A sum of squares for the Ising model in a tilted field on an infinite chain with third-neighbour bonds

Each site has a spin ½ with Pauli matrices X, Y, Z, and a string is a product of these. H is the sum of h over all shifts of the site numbers. Enclose the ground-state energy per site, e₀, for
  (a) h = −2Z₁Z₂ − Z₁Z₄ − 2X₁ − 2Z₁
  (b) h = 4Z₁Z₂ + 3Z₁Z₄ − 4X₁ − Z₁
  (c) h = −3Z₁Z₂ − Z₁Z₄ − 4X₁ − Z₁

Bounds are rounded outwards (lower ones down, upper ones up). Unless stated otherwise, percentages come from the rounded numbers as printed.

(a) Giving each term its own lowest eigenvalue, e₀ ≥ −7. The aim is to write the energy as a constant plus squares A†A, whose means cannot be negative. H is unchanged by shifts. Average the ground state over them, and write ≃ between operators that then have equal means. In A†A, two strings with real coefficients leave a cross term only if they commute, and a relative factor i reverses that. Take
  A₁ = 6 − 6Z₁Z₂ − 2X₁ + iZ₁Y₂
    A₁†A₁ = 77 − 72Z₁Z₂ − 24X₁ − 12X₂ − 4Y₁Y₂ ≃ 77 − 72Z₁Z₂ − 36X₁ − 4Y₁Y₂
  A₂ = 8 + 3Z₁ − 12Z₄ + iY₃ + 3iY₄
    A₂†A₂ = 227 + 48Z₁ − 192Z₄ − 72Z₁Z₄ − 72X₄ + 6Y₃Y₄ ≃ 227 − 144Z₁ − 72Z₁Z₄ − 72X₁ + 6Y₁Y₂
Let W = 2A₁†A₁ + A₂†A₂, and compare it with the energy term by term:
operator | coefficient in W | in 72h
Z₁Z₂ | 2·(−72) = −144 | −144
Z₁Z₄ | −72 | −72
X₁ | 2·(−36) − 72 = −144 | −144
Z₁ | −144 | −144
Y₁Y₂ | 2·(−4) + 6 = −2 | 0
1 | 2·77 + 227 = 381 | 0
So 72h ≃ W − 381 + 2Y₁Y₂. As ⟨W⟩ ≥ 0 and no string's mean exceeds 1 in size, e₀ ≥ (−381 − 2)/72 = −383/72 ≥ −5.3195.

For an upper bound, take these blocks side by side (unnormalized, with Z = 1 on ↑), repeated every two sites:
  7|↑⟩ + |↓⟩ on site 1, with ⟨X₁⟩ = 7/25, ⟨Z₁⟩ = 24/25
  7|↑⟩ + |↓⟩ on site 2, with ⟨X₂⟩ = 7/25, ⟨Z₂⟩ = 24/25
A term's mean is the product of its parts' means in the blocks. The terms of h and of its shift by 1 give e₀ ≤ [−2·(24/25)·(24/25) − (24/25)·(24/25) − 2·(7/25) − 2·(24/25) − 2·(24/25)·(24/25) − (24/25)·(24/25) − 2·(7/25) − 2·(24/25)]/2 = −5.2448.

Hence −5.3195 ≤ e₀ ≤ −5.2448, a gap of 1.4% of the trial energy's depth below the spectrum's mean (at 0). A ring of 12 sites gives −5.250 (uncertified). Of the unrounded lower bound's slack in that ring, in shares rounded to add up, the squares in turn hold 20%, 40%, and the leftover terms 40%.

(b) Term by term, e₀ ≥ −12. Average as before. Take
  A₁ = 8 + 3Z₃Z₄ + 3Z₄Z₅ − 3X₄ − iY₁Z₂ + iY₁Z₄ − Z₂Z₄
    A₁†A₁ = 94 + 48Z₃Z₄ + 48Z₄Z₅ − 48X₄ − 18Z₂Z₄ + 18Z₃Z₅ − 6Z₂Z₃ − 6Z₂Z₅ − 6Y₁Y₄ ≃ 94 + 90Z₁Z₂ − 48X₁ − 6Z₁Z₄ − 6Y₁Y₄
  A₂ = 7 + 7Z₁Z₄ − 2X₁ − Z₁ − 2iZ₁Y₄
    A₂†A₂ = 107 + 98Z₁Z₄ − 28X₁ − 14Z₁ − 14Z₄ − 28X₄ + 8Y₁Y₄ ≃ 107 + 98Z₁Z₄ − 56X₁ − 28Z₁ + 8Y₁Y₄
Let W = 4A₁†A₁ + 3A₂†A₂:
operator | in W | in 90h
Z₁Z₂ | 4·90 = 360 | 360
Z₁Z₄ | 4·(−6) + 3·98 = 270 | 270
X₁ | 4·(−48) + 3·(−56) = −360 | −360
Z₁ | 3·(−28) = −84 | −90
Y₁Y₄ | 4·(−6) + 3·8 = 0 | 0
1 | 4·94 + 3·107 = 697 | 0
So 90h ≃ W − 697 − 6Z₁. Thus e₀ ≥ (−697 − 6)/90 = −703/90 ≥ −7.8112.

For an upper bound, take these blocks side by side, repeated every two sites:
  |↑⟩ + 6|↓⟩ on site 1, with ⟨X₁⟩ = 12/37, ⟨Z₁⟩ = −35/37
  7|↑⟩ + |↓⟩ on site 2, with ⟨X₂⟩ = 7/25, ⟨Z₂⟩ = 24/25
The terms of h and of its shift by 1 give e₀ ≤ [4·(−35/37)·(24/25) + 3·(−35/37)·(24/25) − 4·(12/37) + 35/37 + 4·(24/25)·(−35/37) + 3·(24/25)·(−35/37) − 4·(7/25) − 24/25]/2 ≤ −7.5724.

Hence −7.8112 ≤ e₀ ≤ −7.5724, a gap of 3.2% of the trial energy's depth below the spectrum's mean (at 0). A ring of 12 sites gives −7.578. The squares hold 58%, 14%, and the leftover terms 28%.

(c) Term by term, e₀ ≥ −9. Average as before. Take
  A₁ = 6 − 2Z₁Z₂ − Z₂Z₃ − Z₂Z₅ − 3X₂ − 2Z₂
    A₁² = 55 − 24Z₁Z₂ − 12Z₂Z₃ − 12Z₂Z₅ − 36X₂ − 24Z₂ + 4Z₁Z₃ + 4Z₁Z₅ + 8Z₁ + 2Z₃Z₅ + 4Z₃ + 4Z₅ ≃ 55 − 36Z₁Z₂ − 12Z₁Z₄ − 36X₁ − 8Z₁ + 6Z₁Z₃ + 4Z₁Z₅
  A₂ = 10 − 6X₁ − 4Z₁ − 3Z₁Z₃ − 2Z₁Z₅
    A₂² = 165 − 120X₁ − 80Z₁ − 60Z₁Z₃ − 40Z₁Z₅ + 24Z₃ + 16Z₅ + 12Z₃Z₅ ≃ 165 − 120X₁ − 40Z₁ − 48Z₁Z₃ − 40Z₁Z₅
Let W = 10A₁² + A₂²:
operator | in W | in 120h
Z₁Z₂ | 10·(−36) = −360 | −360
Z₁Z₄ | 10·(−12) = −120 | −120
X₁ | 10·(−36) − 120 = −480 | −480
Z₁ | 10·(−8) − 40 = −120 | −120
Z₁Z₃ | 10·6 − 48 = 12 | 0
Z₁Z₅ | 10·4 − 40 = 0 | 0
1 | 10·55 + 165 = 715 | 0
So 120h ≃ W − 715 − 12Z₁Z₃. Thus e₀ ≥ (−715 − 12)/120 = −727/120 ≥ −6.0584.

For an upper bound, take these blocks side by side, repeated every two sites:
  4|↑⟩ + |↓⟩ on site 1, with ⟨X₁⟩ = 8/17, ⟨Z₁⟩ = 15/17
  4|↑⟩ + |↓⟩ on site 2, with ⟨X₂⟩ = 8/17, ⟨Z₂⟩ = 15/17
The terms of h and of its shift by 1 give e₀ ≤ [−3·(15/17)·(15/17) − (15/17)·(15/17) − 4·(8/17) − 15/17 − 3·(15/17)·(15/17) − (15/17)·(15/17) − 4·(8/17) − 15/17]/2 = −1699/289 ≤ −5.8788.

Hence −6.0584 ≤ e₀ ≤ −5.8788, a gap of 3.1% of the trial energy's depth below the spectrum's mean (at 0). A ring of 12 sites gives −5.899. The squares hold 58%, 29%, and the leftover terms 13%.